The order of levels in an oscillator with a non-polynomial term in three dimensions

(a) A particle in three dimensions has H = −∇² + V with V = 2r² − 10/(1 + r²) − 6/(1 + r²)² (ħ²/2m = 1). Let E(n, ℓ) be the level with n radial nodes and angular momentum ℓ ≥ 0. Place E(1, 0) among the nodeless levels E(0, ℓ).
(b) As in (a), with V = 2r² − 10/(1 + r²) − 10/(1 + r²)².

Bounds are rounded outwards (lower ones down, upper ones up). Percentages come from the rounded numbers as printed.

(a) Sector ℓ = 0. Here ∇²ψ = ψ″ + 2ψ′/r, with weight r². Put y = 1/(1 + r²) ∈ (0, 1], so that y′ = −2ry², r² = 1/y − 1 and V = 2/y − 2 − 10y − 6y². Let ξ = P exp(−∫W dr) have one node. States that vanish at ξ's node form a subspace of codimension one, on which Barta's argument works on each side, so E(1, 0) ≥ inf U with U = Hξ/ξ = V + div W − W² + (2WP′ − ∇²P)/P and div W = W′ + 2W/r. W is chosen to cancel the pole, and primes mean d/dr. Take P = y − 16/25 and W = 104r/75. Then
  2WP′ − ∇²P = −416y/75 + 266y²/75 + 8y³ = (26y/3 + 8y²)(y − 16/25)
  V + div W − W² = 434/(5625y) + 22966/5625 − 10y − 6y²
  U = 434/(5625y) + 22966/5625 − 4y/3 + 2y²
  y(U − 101/25) = 434/5625 + 241y/5625 − 4y²/3 + 2y³ = 2y(y − 2/5)² + (4/15)(y − 1/2)² + (59/5625)(1 − y) ≥ 0
so E(1, 0) ≥ 101/25 = 4.04.

Take φ = y² and the orthogonal χ = (y − 5/8)φ. Matrix elements are taken as (g, Hh) = ∫(g′h′ + Vgh). Averaging over the normalized φ², ⟨yⁿ⁺¹⟩/⟨yⁿ⟩ = (2n + 5)/(2(n + 4)), so ⟨1/y⟩ = 2, ⟨y⟩ = 5/8, ⟨y²⟩ = 7/16, ⟨y³⟩ = 21/64 and ⟨y⁴⟩ = 33/128. Then
  (φ, Hφ) = ⟨2/y − 2 + 6y − 22y²⟩ = 4 − 2 + 15/4 − 77/8 = −31/8
  (φ, Hχ) = ⟨−5/(4y) + 13/4 − 23y/4 + 111y²/4 − 30y³⟩ = −5/2 + 13/4 − 115/32 + 777/64 − 315/32 = −35/64
  (χ, Hχ) = ⟨25/(32y) − 105/32 + 219y/32 − 899y²/32 + 127y³/2 − 42y⁴⟩ = 25/16 − 105/32 + 1095/256 − 6293/512 + 2667/128 − 693/64 = 141/512
  ‖χ‖² = ⟨25/64 − 5y/4 + y²⟩ = 25/64 − 25/32 + 7/16 = 3/64
The Ritz values solve (E + 31/8)(E − 47/8) = 1225/192, so E(0, 0) ≤ 1 − √((39/8)² + 1225/192) = 1 − √4341/12 < −4.49 and E(1, 0) ≤ 1 + √((39/8)² + 1225/192) = 1 + √4341/12 < 6.50.

Sector ℓ = 1, where ψ = rf(r) times a harmonic and the weight is r⁴. The state f = y^a has ⟨yⁿ⁺¹⟩/⟨yⁿ⟩ = (4a + 2n − 5)/(2(2a + n)), and kinetic energy 5a(4a − 5)/(2(2a + 1)). So ⟨H⟩ = 5a(4a − 5)/(2(2a + 1)) + 4(2a − 1)/(4a − 7) − 2 − 5(4a − 5)/(2a) − 3(4a − 5)(4a − 3)/(4a(2a + 1)), which has a minimum near a = 2.84, and a = 3 gives E(0, 1) ≤ 15/2 + 4 − 2 − 35/6 − 9/4 = 17/12 < 1.42.

Sector ℓ = 3, where ψ = r³f(r) times a harmonic and the weight is r⁸. Here H ≥ inf U with U = V + div W − W² and div W = W′ + 8W/r. For W = 6ry,
  div W = 42y + 12y² and W² = 36y − 36y²
  U = 2/y − 2 − 4y + 42y²
  y(U − 43/6) = 2 − 55y/6 − 4y² + 42y³ = 42y(y − 1/3)² + 24(y − 83/288)² + 23/3456 ≥ 0
so E(0, 3) ≥ 43/6 > 7.16.

So E(0, 1) < E(1, 0) < E(0, 3), with 4.04 ≤ E(1, 0) ≤ 6.50, a width of 27% of its numerical height above E(0, 0). These bounds don't place E(0, 2). Numerically (uncertified), E(1, 0) ≈ 4.217, E(0, 0) ≈ −4.781, E(0, 1) ≈ 0.788, E(0, 2) ≈ 5.316 and E(0, 3) ≈ 9.202.

(b) Sector ℓ = 0. Here ∇²ψ = ψ″ + 2ψ′/r, with weight r². Put y = 1/(1 + r²) ∈ (0, 1], so that y′ = −2ry², r² = 1/y − 1 and V = 2/y − 2 − 10y − 10y². Take P = y − 16/25 and W = 104r/75. Then
  2WP′ − ∇²P = −416y/75 + 266y²/75 + 8y³ = (26y/3 + 8y²)(y − 16/25)
  V + div W − W² = 434/(5625y) + 22966/5625 − 10y − 10y²
  U = 434/(5625y) + 22966/5625 − 4y/3 − 2y²
  y(U − 4/5) = 434/5625 + 18466y/5625 − 4y²/3 − 2y³ = (1 − y)(284/5625 + 10y/3 + 2y²) + 2/75 ≥ 0
so E(1, 0) ≥ 4/5 = 0.8.

Take φ = y^(5/2) and the orthogonal χ = (y − 7/10)φ. Averaging over the normalized φ², ⟨yⁿ⁺¹⟩/⟨yⁿ⟩ = (2n + 7)/(2(n + 5)), so ⟨1/y⟩ = 8/5, ⟨y⟩ = 7/10, ⟨y²⟩ = 21/40, ⟨y³⟩ = 33/80 and ⟨y⁴⟩ = 429/1280. Then
  (φ, Hφ) = ⟨2/y − 2 + 15y − 35y²⟩ = 16/5 − 2 + 21/2 − 147/8 = −267/40
  (φ, Hχ) = ⟨−7/(5y) + 17/5 − 25y/2 + 99y²/2 − 45y³⟩ = −56/25 + 17/5 − 35/4 + 2079/80 − 297/16 = −33/200
  (χ, Hχ) = ⟨49/(50y) − 189/50 + 243y/20 − 1083y²/20 + 102y³ − 59y⁴⟩ = 196/125 − 189/50 + 1701/200 − 22743/800 + 1683/40 − 25311/1280 = 5281/32000
  ‖χ‖² = ⟨49/100 − 7y/5 + y²⟩ = 49/100 − 49/50 + 21/40 = 7/200
The Ritz values solve (E + 267/40)(E − 5281/1120) = 1089/1400, so E(0, 0) ≤ −439/448 − √((12757/2240)² + 1089/1400) < −6.74 and E(1, 0) ≤ −439/448 + √((12757/2240)² + 1089/1400) < 4.79.

Sector ℓ = 1, where ψ = rf(r) times a harmonic and the weight is r⁴. The state f = y^a has ⟨yⁿ⁺¹⟩/⟨yⁿ⟩ = (4a + 2n − 5)/(2(2a + n)), and kinetic energy 5a(4a − 5)/(2(2a + 1)). So ⟨H⟩ = 5a(4a − 5)/(2(2a + 1)) + 4(2a − 1)/(4a − 7) − 2 − 5(4a − 5)/(2a) − 5(4a − 5)(4a − 3)/(4a(2a + 1)), which has a minimum near a = 2.96, and a = 3 gives E(0, 1) ≤ 15/2 + 4 − 2 − 35/6 − 15/4 = −1/12 < −0.08.

Sector ℓ = 3, where ψ = r³f(r) times a harmonic and the weight is r⁸. Here H ≥ inf U with U = V + div W − W² and div W = W′ + 8W/r. For W = 6ry,
  div W = 42y + 12y² and W² = 36y − 36y²
  U = 2/y − 2 − 4y + 38y²
  y(U − 20/3) = 2 − 26y/3 − 4y² + 38y³ = (y − 1/3)²(46/3 + 38y) + 6(y − 2/9)² ≥ 0
so E(0, 3) ≥ 20/3 > 6.66.

So E(0, 1) < E(1, 0) < E(0, 3), with 0.80 ≤ E(1, 0) ≤ 4.79, a width of 39% of its numerical height above E(0, 0). These bounds don't place E(0, 2). Numerically (uncertified), E(1, 0) ≈ 3.185, E(0, 0) ≈ −6.933, E(0, 1) ≈ −0.514, E(0, 2) ≈ 4.544 and E(0, 3) ≈ 8.727.